Conditions for an energy difference from 2-RDM bounds: one C–C π bond and one C–C σ bond of the cation [CH+]=C=C(C)O with its C2–C3 bond stretched to 2.25 Å

The cation C₄H₅O⁺ (SMILES [CH+]=C=C(C)O, with its heavy atoms numbered from the left), with its C2–C3 bond stretched from 1.40 to 2.25 Å. Bond lengths in Å: C1–C2 1.21. We keep 4 electrons in 4 atom-centred combinations of RHF/6-31G orbitals, and freeze the other 32. They are 1 = sp(C2→C3), 2 = sp(C3→C2), 3 = p(C1), 4 = p(C2).

H = Σ h_pq E_pq + ½ Σ (pq|rs)(E_pq E_rs − δ_qr E_ps), where E_pq = a_p†a_q + b_p†b_q, and a and b annihilate up and down electrons. Our bounds are for this finite model, defined by these rounded integrals, with h_pq = h_qp, (pq|rs) = (qp|rs) = (rs|pq) and all others zero. All energies are in millihartree.
h11 = −1921, h22 = −1615, h33 = −1323, h44 = −1691, h12 = −163, h13 = 4, h23 = −2, h24 = 3, h34 = −162
(11|11) = 684, (11|22) = 354, (11|33) = 294, (11|44) = 569, (22|22) = 706, (22|33) = 169, (22|44) = 275, (33|33) = 637, (33|44) = 349, (44|44) = 635
(12|12) = 8, (13|13) = 3, (14|14) = 66, (24|24) = 1, (34|34) = 5
(11|12) = −4, (11|13) = 1, (11|34) = −17, (22|12) = −8, (22|14) = −1, (22|24) = −1, (22|34) = −4, (33|12) = −2, (33|14) = −1, (33|24) = 1, (33|34) = −9, (44|12) = −8, (44|14) = 2, (44|24) = 1, (44|34) = −10
(12|34) = 1, (13|14) = −8, (14|23) = 1, (14|24) = 1

Let Δ be the energy of the lowest doublet with 3 electrons less that of the lowest singlet with 4, which is an ionization energy within these orbitals. The difference of two lower bounds only estimates Δ. A rigorous window takes each lower bound against the other state's upper bound, so its width is the sum of the two gaps. Which conditions narrow it? The variational 2-RDM (two-electron reduced density matrix) lower bound, or bootstrap, is a semidefinite program. Its unknowns are the one- and two-body moments (expectation values), and it minimizes ⟨H⟩ under conditions that the true state meets. The moments that it finds, the minimizer, need not be those of any state. They can be taken real, and averaged over spin rotations. For an open shell, averaging over rotations makes the program smaller but the bound weaker. We start with the sum rules ⟨N⟩ = 4, ⟨E_pq N⟩ = 4⟨E_pq⟩ and ⟨S²⟩ = 0 for the singlet, or ⟨N⟩ = 3, ⟨E_pq N⟩ = 3⟨E_pq⟩ and ⟨S²⟩ = ¾ for the doublet, and with ⟨O†O⟩ ≥ 0 for every O that removes two electrons (the P condition), adds two (Q) or moves one (G). At each step we try further conditions, going on to larger ones, up to a limit, if none gains much. We shortlist them by their results, and from that list keep for both states the cheapest that narrows the window at least half as much as the best. Where a cost differs between the states we give the larger.

For orbital 1, say, α1 = a1†a1, β1 = b1†b1, α1′ = 1 − α1, n1 = E11, q1 = n1 − 1, S1 is its spin, and s1 projects on single occupation. Numbers are computed in floating point unless they are called proved. Proved bounds are rounded outwards. Unproved energies and gains can be off by 1 in their last digit, as we round them so that they add up. Working uses the printed numbers, an expectation value given without working uses the unrounded moments, and a 0 may be a small number rounded.

The upper bounds come from trial states. Their main configurations are given as the number of electrons in each orbital, with their weights rounded down.
With 4 electrons, the lowest singlet eigenvector is at −5053.583, with 1111 48.1%, 1102 12.9%, 0211 11.8%, 1120 9.7%, 2011 7.5%, 0202 4.2%.
With 3 electrons, the lowest doublet eigenvector is at −4453.275, with 1101 37.3%, 1110 31.8%, 2010 12.0%, 2001 9.9%, 0201 5.3%, 0210 3.3%.
They put Δ at 600.308.

Step 1. P, Q and G leave gaps of 2.846 and 2.157. So the difference of the two lower bounds has an error of +0.689, and the window on Δ has width 5.003.

We look at the singlet. We show a few of the moments, rounded, in units of 10⁻⁴. We mostly pick ones that differ a lot from the trial state's, or that a test below depends on.
moment | meaning | trial state | minimizer
s1 | sp(C2→C3) singly occupied | 7083 | 7137
s2 | sp(C3→C2) singly occupied | 7084 | 7137
S1·S4 | spin correlation of sp(C2→C3) and p(C2) | 390 | 491
S2·S3 | spin correlation of sp(C3→C2) and p(C1) | 390 | 491
S3·S4 | spin correlation of p(C1) and p(C2) | −5018 | −5085
E21² | a pair from sp(C2→C3) to sp(C3→C2) | 2806 | 2762
E31E41 | electrons from sp(C2→C3) to p(C1) and from sp(C2→C3) to p(C2) | −28 | 91
Against the trial state, the minimizer changes the terms of H that move no electrons by −6.60. Among the others, it saves most on moving two electrons from sp(C2→C3) to p(C1) and p(C2) (−0.19).

To find the numbered tests, we scan thousands of simple inequalities at the minimizer, and pick a few that it breaks, favouring short ones with a large estimated gain.

Erdahl's T2 condition is ⟨O†O + OO†⟩ ≥ 0 for any sum O of products of a creator followed by two annihilators. The three-body terms cancel.
(1) This tests the amplitude for moving two electrons from sp(C2→C3) and p(C1) to sp(C3→C2) and p(C2) with the T2 operators u = a1†a3a4, v = b1†a3b4 and w = b2†a3b3, writing (u,v) for ⟨u†v + vu†⟩.
(u,u) = ⟨α1′α3α4 + α1α3′α4′⟩ = ⟨α1 − α1α3 − α1α4 + α3α4⟩ = 4689 − 2118 − 2547 + 1 = 25
(v,v) = ⟨β1′α3β4 + β1α3′β4′⟩ = ⟨β1 − β1α3 − β1β4 + α3β4⟩ = 4689 − 2469 − 2547 + 3390 = 3063
(w,w) = ⟨β2′α3β3 + β2α3′β3′⟩ = ⟨β2 − β2α3 − β2β3 + α3β3⟩ = 5335 − 2289 − 2616 + 1320 = 1750
(u,v) = ⟨a1†b4†b1a4⟩ = −327
(u,w) = ⟨a4†b2†b3a1⟩ = 156
(v,w) = ⟨−b2†b4†b3b1⟩ = −2198
For O = 3u + v + w, (O,O) = 9(25) + 3063 + 1750 + 6(−327) + 6(156) + 2(−2198) = −384, which is impossible. The trial state gives 107. Mixing in 384/491 ≈ 78% of the trial state would repair it, so alone it can close at most that much of the gap.

(2) X = q1 + q2, the electrons in sp(C2→C3) and sp(C3→C2) less 2, takes integer values, so X² ≥ X.
⟨X⟩ = ⟨q1 + q2⟩ = −623 + 670 = 47
⟨X²⟩ = ⟨2 − s1 − s2 + 2 q1q2⟩ = 20000 − 7137 − 7137 + 2(−2861) = 4
⟨½X(X − 1)⟩ = ½(4) − ½(47) = −21.5, which is impossible. The trial state gives 3.3.

We look at the doublet.
moment | meaning | trial state | minimizer
q2q4 | excess electrons in sp(C3→C2) times excess electrons in p(C2) | 862 | 969
S1·S3 | spin correlation of sp(C2→C3) and p(C1) | 143 | 284
S1·S4 | spin correlation of sp(C2→C3) and p(C2) | 382 | 520
S2·S3 | spin correlation of sp(C3→C2) and p(C1) | −153 | −303
E41² | a pair from sp(C2→C3) to p(C2) | −169 | −264
Against the trial state, the minimizer changes the terms of H that move no electrons by −3.59. Among the others, it saves most on moving a pair from sp(C2→C3) to p(C2) (−0.62).

(3) This tests the amplitude for moving an electron from sp(C2→C3) to sp(C3→C2) with the T2 operators u = a4†a1a2, v = b4†b1a2 and w = b4†a1b1.
(u,u) = ⟨α1α2α4′ + α1′α2′α4⟩ = ⟨α4 + α1α2 − α1α4 − α2α4⟩ = 20
(v,v) = ⟨β1α2β4′ + β1′α2′β4⟩ = ⟨β4 + β1α2 − β1β4 − α2β4⟩ = 3107
(w,w) = ⟨α1β1β4′ + α1′β1′β4⟩ = ⟨β4 + α1β1 − α1β4 − β1β4⟩ = 2019
(u,v) = ⟨a1†b4†b1a4⟩ = −347
(u,w) = ⟨a2†b4†b1a4⟩ = 32
(v,w) = ⟨−a2†a1β1 + a2†a1β4⟩ = −1527
For O = 14u + 2v + w, (O,O) = 196(20) + 4(3107) + 2019 + 56(−347) + 28(32) + 4(−1527) = −6277, which is impossible. The trial state gives 4903.

T1 is like T2, but for products of three annihilators. Braces limit O to some orbitals. Three sets in braces give the orbitals for each of O's three factors. Doublet or quartet limits O to that spin.
A condition's cost is its number of Lagrange multipliers: one for an equation or inequality, and r(r + 1)/2 for each spin block with r rows, which makes 424 for P, Q and G. Its gain is the rise in the bound when we add it and solve again.
To search for good orbitals for a type of condition, we estimate the gains of many choices for one state, solve with up to three of the most promising, and list the best for that state. Other candidates may just take the orbitals of a numbered test. In all we solve with 17 conditions, and list 10.
condition | cost | singlet's gain | doublet's gain | error | width
(1) alone | 1 | 0.443 | 0.000 | +0.246 | 4.560
(2) for every choice of orbitals | 6 | 0.193 | 0.000 | +0.496 | 4.810
(1) with any coefficients | 6 | 0.452 | 0.000 | +0.237 | 4.551
(3) with any coefficients | 6 | 0.020 | 0.406 | +1.075 | 4.577
T2 on {4}†{1}{1,2} | 7 | 0.021 | 0.411 | +1.079 | 4.571
T1 on {1,3,4} | 37 | 0.660 | 0.006 | +0.035 | 4.337
T2 on {3,4}†{1,2}{1,2} | 39 | 1.608 | 1.213 | +0.294 | 2.182
quartet T2 on {1,2,4} | 45 | 0.623 | 0.348 | +0.414 | 4.032
quartet T2 on {1,3,4}†{1,3}{2,3} | 45 | 1.577 | 0.139 | −0.749 | 3.287
T1 on {2}{1,2,4}{1,3,4} | 72 | 1.638 | 1.450 | +0.501 | 1.915
We keep T2 on {3,4}†{1,2}{1,2}, and the gaps become 1.238 and 0.944.

Step 2. The singlet has the larger gap.
moment | meaning | trial state | minimizer
s1 | sp(C2→C3) singly occupied | 7083 | 7042
q1q4 | excess electrons in sp(C2→C3) times excess electrons in p(C2) | −281 | −374
S1·S4 | spin correlation of sp(C2→C3) and p(C2) | 390 | 417
E41² | a pair from sp(C2→C3) to p(C2) | −71 | −234
E42E13 | electrons from sp(C3→C2) to p(C2) and from p(C1) to sp(C2→C3) | −4232 | −4178

The negative eigenvalues of the whole T1 matrix, over spin orbitals, add up to −229 in those units, with most weight on products of the orbitals 134 (21%), 124 (18%), 122 (16%) and 334 (16%). Those of T2 add up to −1028, led by 3†12 (8%), 2†34 (8%), 1†12 (7%) and 4†34 (6%).

(4) This tests the amplitude for moving two electrons from sp(C3→C2) and p(C1) to sp(C2→C3) and p(C2) with the T2 operators u = b1†a1a2, v = b3†a1a4 and w = b4†a2a4.
(u,u) = ⟨α1β1′α2 + α1′β1α2′⟩ = ⟨β1 − α1β1 + α1α2 − β1α2⟩ = 4685 − 1164 + 39 − 3541 = 19
(v,v) = ⟨α1β3′α4 + α1′β3α4′⟩ = ⟨β3 − α1β3 + α1α4 − β3α4⟩ = 4724 − 2433 + 2511 − 3356 = 1446
(w,w) = ⟨α2α4β4′ + α2′α4′β4⟩ = ⟨β4 + α2α4 − α2β4 − α4β4⟩ = 5245 + 2727 − 3026 − 1876 = 3070
(u,v) = ⟨−a4†b1†b3a2⟩ = 108
(u,w) = ⟨a1†b4†b1a4⟩ = −278
(v,w) = ⟨−a1†b4†b3a2⟩ = −1873
For O = 5u + v + w, (O,O) = 25(19) + 1446 + 3070 + 10(108) + 10(−278) + 2(−1873) = −455, which is impossible. The trial state gives 11.5.

We solve with 14 conditions, and list 6.
condition | cost | singlet's gain | doublet's gain | error | width
(4) with any coefficients | 6 | 0.221 | 0.000 | +0.073 | 1.961
T1 on {3}{4}{1,2,3} | 18 | 0.056 | 0.000 | +0.238 | 2.126
T1 on {1,3,4} | 37 | 0.216 | 0.086 | +0.164 | 1.880
quartet T2 on {1,2,4}†{1,4}{3,4} | 45 | 0.567 | 0.000 | −0.273 | 1.615
quartet T2 on {1,2,3} | 45 | 0.159 | 0.000 | +0.135 | 2.023
T2 on {1,2}†{3}{1,2} | 46 | 0.010 | 0.000 | +0.284 | 2.172
We keep T1 on {1,3,4}, and the gaps become 1.022 and 0.858.

Step 3. The singlet has the larger gap.
moment | meaning | trial state | minimizer
s1 | sp(C2→C3) singly occupied | 7083 | 7062
S1·S3 | spin correlation of sp(C2→C3) and p(C1) | −438 | −468
S1·S4 | spin correlation of sp(C2→C3) and p(C2) | 390 | 427
E41² | a pair from sp(C2→C3) to p(C2) | −71 | −189
E12E43 | electrons from sp(C3→C2) to sp(C2→C3) and from p(C1) to p(C2) | 7831 | 7688

(5) This tests the amplitude for moving two electrons from sp(C3→C2) and p(C1) to sp(C2→C3) and p(C2) with the T2 operators u = b1†a1a2, v = b3†a1a4 and w = b4†a2a4.
(u,u) = ⟨α1β1′α2 + α1′β1α2′⟩ = ⟨β1 − α1β1 + α1α2 − β1α2⟩ = 4676 − 1145 + 33 − 3537 = 27
(v,v) = ⟨α1β3′α4 + α1′β3α4′⟩ = ⟨β3 − α1β3 + α1α4 − β3α4⟩ = 4729 − 2438 + 2517 − 3357 = 1451
(w,w) = ⟨α2α4β4′ + α2′α4′β4⟩ = ⟨β4 + α2α4 − α2β4 − α4β4⟩ = 5252 + 2721 − 3032 − 1883 = 3058
(u,v) = ⟨−a4†b1†b3a2⟩ = 111
(u,w) = ⟨a1†b4†b1a4⟩ = −285
(v,w) = ⟨−a1†b4†b3a2⟩ = −1867
For O = 6u + v + w, (O,O) = 36(27) + 1451 + 3058 + 12(111) + 12(−285) + 2(−1867) = −341, which is impossible. The trial state gives 55.

We solve with 11 conditions, and list 6.
condition | cost | singlet's gain | doublet's gain | error | width
(5) alone | 1 | 0.186 | 0.000 | −0.022 | 1.694
(5) for every choice of orbitals | 24 | 0.187 | 0.000 | −0.023 | 1.693
T1 on {1,2,4} | 37 | 0.007 | 0.386 | +0.543 | 1.487
quartet T2 on {1,3,4}†{1,4}{2,4} | 45 | 0.370 | 0.004 | −0.202 | 1.506
quartet T2 on {1,2,3} | 45 | 0.056 | 0.000 | +0.108 | 1.824
T1 on {3,4}{3,4}{1,2,4} | 58 | 0.542 | 0.158 | −0.220 | 1.180
We keep T1 on {1,2,4}, and the gaps become 1.015 and 0.472. The window is narrower, but the two errors cancel less well than before.

Step 4. The singlet has the larger gap.
moment | meaning | trial state | minimizer
s4 | p(C2) singly occupied | 6755 | 6738
S1·S3 | spin correlation of sp(C2→C3) and p(C1) | −438 | −468
S1·S4 | spin correlation of sp(C2→C3) and p(C2) | 390 | 427
E41² | a pair from sp(C2→C3) to p(C2) | −71 | −187
E12E43 | electrons from sp(C3→C2) to sp(C2→C3) and from p(C1) to p(C2) | 7831 | 7689

(6) This tests the amplitude for moving two electrons from sp(C3→C2) and p(C1) to sp(C2→C3) and p(C2) with the T2 operators u = b4†a3a4, v = b1†a1a3 and w = b2†a1a4.
(u,u) = ⟨α3α4β4′ + α3′α4′β4⟩ = ⟨β4 + α3α4 − α3β4 − α4β4⟩ = 5254 + 15 − 3357 − 1885 = 27
(v,v) = ⟨α1β1′α3 + α1′β1α3′⟩ = ⟨β1 − α1β1 + α1α3 − β1α3⟩ = 4675 − 1144 + 2126 − 2438 = 3219
(w,w) = ⟨α1β2′α4 + α1′β2α4′⟩ = ⟨β2 − α1β2 + α1α4 − β2α4⟩ = 5342 − 3536 + 2518 − 3033 = 1291
(u,v) = ⟨a1†b4†b1a4⟩ = −284
(u,w) = ⟨−a1†b4†b2a3⟩ = 111
(v,w) = ⟨−a4†b1†b2a3⟩ = −1867
For O = 6u + v + w, (O,O) = 36(27) + 3219 + 1291 + 12(−284) + 12(111) + 2(−1867) = −328, which is impossible. The trial state gives 61.

We solve with 6 conditions, and list 4.
condition | cost | singlet's gain | doublet's gain | error | width
T1 on {1,2} | 3 | 0.000 | 0.000 | +0.543 | 1.487
(6) with any coefficients | 6 | 0.224 | 0.000 | +0.319 | 1.263
(6) for every choice of orbitals | 24 | 0.196 | 0.000 | +0.347 | 1.291
quartet T2 on {1,3,4}†{1,4}{2,4} | 45 | 0.368 | 0.000 | +0.175 | 1.119
We keep (6) with any coefficients, and the gaps become 0.791 and 0.472.

Step 5. The singlet has the larger gap.
moment | meaning | trial state | minimizer
q1q4 | excess electrons in sp(C2→C3) times excess electrons in p(C2) | −281 | −345
q2q3 | excess electrons in sp(C3→C2) times excess electrons in p(C1) | −281 | −332
q2q4 | excess electrons in sp(C3→C2) times excess electrons in p(C2) | 277 | 317
E41² | a pair from sp(C2→C3) to p(C2) | −71 | −169
E21q3 | an electron from sp(C2→C3) to sp(C3→C2), times excess electrons in p(C1) | −484 | −533

(7) This tests the amplitude for moving two electrons from sp(C2→C3) and sp(C3→C2) to p(C1) and p(C2) with the T2 operators u = b2†a3a4, v = b1†a3a4 and w = b4†a1a4.
(u,u) = ⟨β2′α3α4 + β2α3′α4′⟩ = ⟨β2 − β2α3 − β2α4 + α3α4⟩ = 7
(v,v) = ⟨β1′α3α4 + β1α3′α4′⟩ = ⟨β1 − β1α3 − β1α4 + α3α4⟩ = 18
(w,w) = ⟨α1α4β4′ + α1′α4′β4⟩ = ⟨β4 + α1α4 − α1β4 − α4β4⟩ = 3640
(u,v) = ⟨b2†b1 − b2†b1α3 − b2†b1α4⟩ = 6
(u,w) = ⟨−a3†b4†b2a1⟩ = −158
(v,w) = ⟨−a3†b4†b1a1⟩ = 28
For O = 20u − 8v + w, (O,O) = 400(7) + 64(18) + 3640 − 320(6) + 40(−158) − 16(28) = −1096, which is impossible. The trial state gives 1505. So alone it can close at most 1096/2601 ≈ 42% of the gap.

We solve with 4 conditions, and list 3.
condition | cost | singlet's gain | doublet's gain | error | width
(7) alone | 1 | 0.029 | 0.000 | +0.290 | 1.234
T1 on {1,2,3} | 37 | 0.000 | 0.000 | +0.319 | 1.263
T1 on {3,4}{3,4}{1,2,4} | 58 | 0.311 | 0.021 | +0.029 | 0.931
We keep T1 on {3,4}{3,4}{1,2,4}, and the gaps become 0.480 and 0.451.

Step 6. The singlet has the larger gap.
moment | meaning | trial state | minimizer
q1q3 | excess electrons in sp(C2→C3) times excess electrons in p(C1) | 277 | 317
q1q4 | excess electrons in sp(C2→C3) times excess electrons in p(C2) | −281 | −323
E41² | a pair from sp(C2→C3) to p(C2) | −71 | −122
E12E43 | electrons from sp(C3→C2) to sp(C2→C3) and from p(C1) to p(C2) | 7831 | 7700
E31E42 | electrons from sp(C2→C3) to p(C1) and from sp(C3→C2) to p(C2) | 159 | 272

(8) This tests the amplitude for moving two electrons from sp(C2→C3) and sp(C3→C2) to p(C1) and p(C2) with the T2 operators u = b3†a1a2, v = b1†a1a4 and w = b1†a2a3.
(u,u) = ⟨α1α2β3′ + α1′α2′β3⟩ = ⟨β3 + α1α2 − α1β3 − α2β3⟩ = 2
(v,v) = ⟨α1β1′α4 + α1′β1α4′⟩ = ⟨β1 − α1β1 + α1α4 − β1α4⟩ = 3802
(w,w) = ⟨β1′α2α3 + β1α2′α3′⟩ = ⟨β1 − β1α2 − β1α3 + α2α3⟩ = 1297
(u,v) = ⟨−a4†b3†b1a2⟩ = −119
(u,w) = ⟨a3†b3†b1a1⟩ = −38
(v,w) = ⟨a1†a4†a3a2⟩ = 1978
For O = 17u + v − w, (O,O) = 289(2) + 3802 + 1297 + 34(−119) − 34(−38) − 2(1978) = −1033, which is impossible. The trial state gives 196. So alone it can close at most 1033/1229 ≈ 84% of the gap.

We can ask that a few orbitals have a positive reduced density matrix, with only the electron numbers and spins that the other orbitals can complete. Its higher moments are new unknowns, shared with any other condition on those orbitals.
We solve with 10 conditions, and list 7.
condition | cost | singlet's gain | doublet's gain | error | width
(8) alone | 1 | 0.066 | 0.000 | −0.037 | 0.865
(8) with any coefficients | 6 | 0.070 | 0.000 | −0.041 | 0.861
T1 on {2,3,4} | 37 | 0.011 | 0.000 | +0.018 | 0.920
T1 on {1,2,3} | 37 | 0.000 | 0.000 | +0.029 | 0.931
quartet T2 on {1,3,4} | 45 | 0.063 | 0.000 | −0.034 | 0.868
quartet T2 on {1,2,4} | 45 | 0.040 | 0.000 | −0.011 | 0.891
density matrix of {1,2,4} | 78 | 0.341 | 0.273 | −0.039 | 0.317
We keep the density matrix of {1,2,4}, and the gaps become 0.139 and 0.178. The window is narrower, but the two errors cancel less well than before.

T2′ extends T2 by letting each of its two squares add its own single annihilators, on any of the same orbitals, to O.
For comparison, P, Q and G would leave 0.214 and 0.237 with all of T1 at a cost of 220, or 0.054 and 0.001 with all of T2′ at a cost of 2928.

For the member of the multiplet with Sz = S, which S₊ annihilates, instead of the average over rotations, P, Q and G alone would cost 1156 and leave an energy gap of 0.074 for the doublet.

For the conditions that we kept, the Lagrange multipliers write H as a constant plus terms with nonnegative expectation values (a sum-of-squares certificate, too long to print). Rounding them and the trial states, checking in exact arithmetic and rounding the result outwards proves −5053.722 ≤ E(singlet) ≤ −5053.583 and −4453.454 ≤ E(doublet) ≤ −4453.274.
So 600.129 ≤ Δ ≤ 600.448.